The hyperfine ground state of a donor with 113 nuclei

A spin 1/2, S₁, has H = Σ A S₁·I (model values, MHz) with 1 × ²⁰⁹Bi (I = 9/2, A = 60), 4 × ²⁹Si (I = 1/2, A = 40), 6 × ²⁹Si (I = 1/2, A = 15), 6 × ²⁹Si (I = 1/2, A = 10), 24 × ²⁹Si (I = 1/2, A = 8), 24 × ²⁹Si (I = 1/2, A = 5), 24 × ²⁹Si (I = 1/2, A = 3) and 24 × ²⁹Si (I = 1/2, A = 1). Bound the lowest energy E₀.

Bounds are rounded outwards (lower ones down, upper ones up), term by term in the sums for δ. Errors come from the printed bounds.

E₀ is at least the sum of the minima of H's parts, and for spins a ≤ b a dot product lies between −a(b+1) and ab. Nucleus by nucleus, E₀ ≥ −60×(1/2)×(9/2 + 1) − 4×40×(1/2)×(1/2 + 1) − 6×15×(1/2)×(1/2 + 1) − 6×10×(1/2)×(1/2 + 1) − 24×8×(1/2)×(1/2 + 1) − 24×5×(1/2)×(1/2 + 1) − 24×3×(1/2)×(1/2 + 1) − 24×1×(1/2)×(1/2 + 1) = −703.5.

Call the groups' total spins S₂ to S₉. A star of bonds has no sign problem, so by Perron–Frobenius the ground state has each at its largest size, K = 9/2 for S₂, 4×1/2 = 2 for S₃, 6×1/2 = 3 for S₄, 6×1/2 = 3 for S₅, 24×1/2 = 12 for S₆, 24×1/2 = 12 for S₇, 24×1/2 = 12 for S₈ and 24×1/2 = 12 for S₉. Lieb–Mattis gives its total spin, S = |9/2 + 2 + 3 + 3 + 12 + 12 + 12 + 12 − 1/2| = 60. The collinear state gives E₀ ≤ −(1/2)×(60×9/2 + 40×2 + 15×3 + 10×3 + 8×12 + 5×12 + 3×12 + 1×12) = −314.5, and group by group E₀ ≥ −60×(1/2)×(9/2 + 1) − 40×(1/2)×(2 + 1) − 15×(1/2)×(3 + 1) − 10×(1/2)×(3 + 1) − 8×(1/2)×(12 + 1) − 5×(1/2)×(12 + 1) − 3×(1/2)×(12 + 1) − 1×(1/2)×(12 + 1) = −385.5.

Slice the couplings into nested layers, each with one coupling to a sum of spins S(…):
  20 S₁·S₂ ≥ −20×(1/2)×(9/2 + 1) = −55
  25 S₁·S(2,3) ≥ −25×(1/2)×(13/2 + 1) = −93.75
  5 S₁·S(2,3,4) ≥ −5×(1/2)×(19/2 + 1) = −26.25
  2 S₁·S(2,3,4,5) ≥ −2×(1/2)×(25/2 + 1) = −13.5
  3 S₁·S(2…6) ≥ −3×(1/2)×(49/2 + 1) = −38.25
  2 S₁·S(2…7) ≥ −2×(1/2)×(73/2 + 1) = −37.5
  2 S₁·S(2…8) ≥ −2×(1/2)×(97/2 + 1) = −49.5
  S₁·S(2…9) ≥ −1×(1/2)×(121/2 + 1) = −30.75
So E₀ ≥ −344.5.

For spin 1/2 and A > 0 the ground state has every group up and the central spin down, mixed with single flip-flops. Its energy is −ΣAK/2 − δ, where the secular equation reads δ = Σ A²K/(2ΣAK + 2δ − A). Here 2ΣAK = 1258 and A²K = 60²×9/2 = 16200, 40²×2 = 3200, 15²×3 = 675, 10²×3 = 300, 8²×12 = 768, 5²×12 = 300, 3²×12 = 108, 1²×12 = 12. The right side falls with δ, so upper and lower bounds alternate, starting from half the largest A:
  δ ≤ 30 gives δ ≥ 16200/1258 + 3200/1278 + 675/1303 + 300/1308 + 768/1310 + 300/1313 + 108/1315 + 12/1317 ≥ 12.87 + 2.5 + 0.51 + 0.22 + 0.58 + 0.22 + 0.08 + 0.009 = 16.989
  δ ≥ 16.989 gives δ ≤ 16200/1231.978 + 3200/1251.978 + 675/1276.978 + 300/1281.978 + 768/1283.978 + 300/1286.978 + 108/1288.978 + 12/1290.978 ≤ 13.15 + 2.56 + 0.53 + 0.24 + 0.6 + 0.24 + 0.09 + 0.01 = 17.42
  δ ≤ 17.42 gives δ ≥ 16200/1232.84 + 3200/1252.84 + 675/1277.84 + 300/1282.84 + 768/1284.84 + 300/1287.84 + 108/1289.84 + 12/1291.84 ≥ 13.14 + 2.554 + 0.528 + 0.233 + 0.597 + 0.232 + 0.083 + 0.009 = 17.376
  δ ≥ 17.376 gives δ ≤ 16200/1232.752 + 3200/1252.752 + 675/1277.752 + 300/1282.752 + 768/1284.752 + 300/1287.752 + 108/1289.752 + 12/1291.752 ≤ 13.142 + 2.555 + 0.529 + 0.234 + 0.598 + 0.233 + 0.084 + 0.01 = 17.385
So E₀ ≥ −(1258/4 + 17.385) = −331.885, and E₀ ≤ −331.876.

From above, couple spins of sizes a and b to c (a ⊗ b → c), step by step. In a coupled state Sᵢ acts as gᵢS(X) (projection theorem), with g = 1 at first. Joining X to Y adds the energy G times the product S(X)·S(Y), where G = Σ A gᵢgⱼ over the bonds between them:
  Align S(2,3,4,5) to 25/2: g = 4/25 for spin 2, 6/25 for spin 3 and 9/25 for spin 9/2.
  Align S(6,7,8,9) to 48: g = 1/4.
  S₁ with S(2,3,4,5), 1/2 ⊗ 25/2 → 12: product (156 − 0.75 − 168.75)/2 = −6.75, G = 60×(9/25) + 40×(4/25) + 15×(6/25) + 10×(6/25) = 34, energy −229.5; g scales by (0.75 − 6.75)/156 = −1/26 and 27/26.
  S(1…5) with S(6,7,8,9), 12 ⊗ 48 → 60: product (3660 − 156 − 2352)/2 = 576, G = 8×(−1/26)×(1/4) + 5×(−1/26)×(1/4) + 3×(−1/26)×(1/4) + 1×(−1/26)×(1/4) = −17/104, energy −1224/13.
So E₀ ≤ −229.5 − 1224/13 = −8415/26, with S = 60.

Diagonalizing 9 states certifies −331.8815 ≤ E₀ ≤ −331.8814 MHz. Measured from the upper end, and relative to the 17.3814 that it gains below the collinear state, the errors are 2138% for nuclei, 308% for groups, 73% for layers, 0.021% for δ's lower bound on E₀ and 47% for the coupled state. At total Sᶻ = 60, ⟨Sᶻ⟩ ≈ −0.473 for S₁, 4.479 for S₂, 1.996 for S₃, 2.999 for S₄, 3.000 for S₅, 11.999 for S₆, 12.000 for S₇, 12.000 for S₈ and 12.000 for S₉.